TM gap above band 4 of a rectangular photonic crystal of square rods, with plane group pm

Light in the plane of an infinite crystal obeys −∇²E = (2πν)² εE, for the field perpendicular to the plane, where ν is 1 over the vacuum wavelength. The cell is spanned by perpendicular vectors of lengths 1 and 0.8. With centres in fractional coordinates, ε = 6 in squares of side 0.2 (parallel to the axes) centred at (1/4, 0.2) and (3/4, 0.2); ε = 6 in a square of side 0.16 (parallel to the axes) centred at (1/2, 0.55); and ε = 1 elsewhere. Bound max ν₄(k) and min ν₅(k) over the Brillouin zone.

Bounds, including that on |k|, are rounded outwards (lower ones down, upper ones up). So are the percentages that bound gap/midgap, which come from the printed bounds on ν.

Wave vectors are listed in the reciprocal basis, so exp(2πi G·r) is periodic for integers G = (h, j), and |G|² = h² + 1.5625j². The squares fill f = 2×0.2²/0.8 ≈ 0.1000 and 0.16²/0.8 ≈ 0.03200 of the cell. So ε has mean 1.660 and Fourier coefficients 5 × Σ f F S, where F is the product of sin x/x at x = π × side × each Cartesian component of G, and S is the mean of exp(−2πi G·r) over the centres. These are the first few, with each entry calculated from unrounded values:

G | G² | F | S | coefficient
(1, 0) | 1 | 0.935, 0.958 | 0, −1 | −0.153
(0, 1) | 1.5625 | 0.900, 0.935 | 0.309 − 0.951i, −0.951 + 0.309i | −0.003 − 0.382i
(1, 1) | 2.5625 | 0.842, 0.897 | 0, 0.951 − 0.309i | 0.136 − 0.044i
(2, 0) | 4 | 0.757, 0.840 | −1, 1 | −0.244
(2, 1) | 5.5625 | 0.681, 0.786 | −0.309 + 0.951i, −0.951 + 0.309i | −0.225 + 0.363i
(0, 2) | 6.25 | 0.637, 0.757 | −0.809 − 0.588i, 0.809 − 0.588i | −0.160 − 0.258i
(1, 2) | 7.25 | 0.596, 0.725 | 0, −0.809 + 0.588i | −0.094 + 0.068i

Write [g] for a function's matrix in the kept plane waves. Ritz's method, with [ε], gives upper bounds. By Cauchy–Schwarz, multiplication by a positive g is at least the operator that is [1/g]⁻¹ on those waves and 0 on the rest. Apply that to g = c − ε, with a constant c > 6. The omitted waves then decouple and see ε = c. So replacing [ε] by c − [1/g]⁻¹ gives lower bounds, so long as each omitted wave has |k + G|² ≥ cν².

Symmetry and time reversal leave 1/4 of the zone, a quadrilateral with corners Γ = (0, 0), X = (1/2, 0), Y = (0, 1/2) and S = (1/2, 1/2). There |k| ≤ 0.8004, so c = (least omitted |G| − 0.8004)²/1.17², rounded down, serves up to ν = 1.17. Where a coarse search puts the edges:

waves | next G² | c | ν₄ at X | ν₅ at (1/8, 1/2) | time
15 | 6.25 | 2.11 | ≤ 1.008, no lower bound | ≤ 1.056, no lower bound | 4 ms
47 | 18.0625 | 8.69 | [0.950, 0.973] | [0.958, 1.030] | 14 ms
133 | 55.0625 | 32 | [0.9675, 0.9697] | [1.0155, 1.0213] | 58 ms
353 | 140.5625 | 89.2 | [0.96892, 0.96935] | [1.0192, 1.0204] | 1.1 s

With 353 waves, the symmetry points and corners have:

k | vacuum ν² | ν₄ | ν₅
Γ | 0, 1 (×2), 25/16 (×2) | [0.919, 0.921] | [1.051, 1.053]
X | 1/4 (×2), 29/16 (×4) | [0.968, 0.970] | [1.098, 1.101]
Y | 0.39 (×2), 1.39 (×4) | [0.903, 0.904] | [1.035, 1.037]
S | 0.64 (×4), 2.64 (×4) | [0.771, 0.772] | [1.078, 1.080]

The quadratic form is convex in k. So on a triangle, the top Ritz value in the centre's four lowest states is greatest at a corner, and bounds ν₄ from above. Five triangles give ν₄ ≤ 1.0252:

corners | its ν there
Γ, Y, (1/4, 1/4) | 0.9844, 0.9497, 0.9173
Γ, X, (1/4, 1/4) | 0.9638, 1.0252, 0.9188
(1/4, 1/4), Y, S | 0.9120, 0.9731, 0.8034
(1/4, 1/4), X, (1/2, 1/4) | 0.9061, 1.0196, 0.8878
(1/4, 1/4), (1/2, 1/4), S | 0.9230, 0.8792, 0.7867

For ν₅, take the lower-bound form, replace it by its tangent in k at the centre, and add a large penalty, of rank four, on its own four lowest states there. The least eigenvalue is then at most ν₅², and concave in k, so it's least at a corner. Five triangles give ν₅ ≥ 0.9638:

corners | its ν there
Γ, Y, (1/4, 1/4) | 0.9702, 0.9638, 1.0337
Γ, X, (1/4, 1/4) | 1.0092, 1.0622, 1.0389
(1/4, 1/4), Y, (1/4, 1/2) | 1.0379, 0.9944, 1.0099
(1/4, 1/4), (1/4, 1/2), S | 1.0192, 1.0217, 1.0597
(1/4, 1/4), X, S | 1.0380, 1.0280, 1.0275

Now bisect the worst cell repeatedly, each half keeping its parent's bound if that is better.

triangles | max ν₄ ≤ | min ν₅ ≥ | gap/midgap ≥ | time
2 + 2 | 1.0345 | 0.9134 | not proved | 0.7 s
5 + 5 | 1.0252 | 0.9638 | not proved | 2.3 s
20 + 20 | 0.9719 | 1.0157 | 4.4% | 9.9 s
80 + 80 | 0.9694 | 1.0188 | 4.9% | 39 s

So 0.9694 < ν < 1.0188 has no TM mode. Conversely ν₄ ≥ 0.96892 at X and ν₅ ≤ 1.0201 at (5/32, 1/2), which encloses both edges and limits the ratio to 5.2%. Before rounding, the cutoff's uncertainty in those two levels makes up 89% of the enclosures' combined width. Those two Ritz states hold 44% and 38% of their electric energy where ε = 6.

TE modes fill this gap: band 4 runs from below 0.747 at S to above 1.167 at X.

With 147 waves and other sizes:

side | max ν₄ | min ν₅
0.17, 0.13 | [0.993, 0.998] | [1.075, 1.083]
0.19, 0.15 | [0.974, 0.979] | [1.034, 1.044]
0.21, 0.17 | [0.959, 0.963] | [0.988, 0.999]
0.23, 0.19 | [0.944, 0.948] | [0.940, 0.951]

Raising ε anywhere lowers every frequency, so 0.979 < ν < 0.988 stays free of TM modes even if each side errs independently by up to 0.01.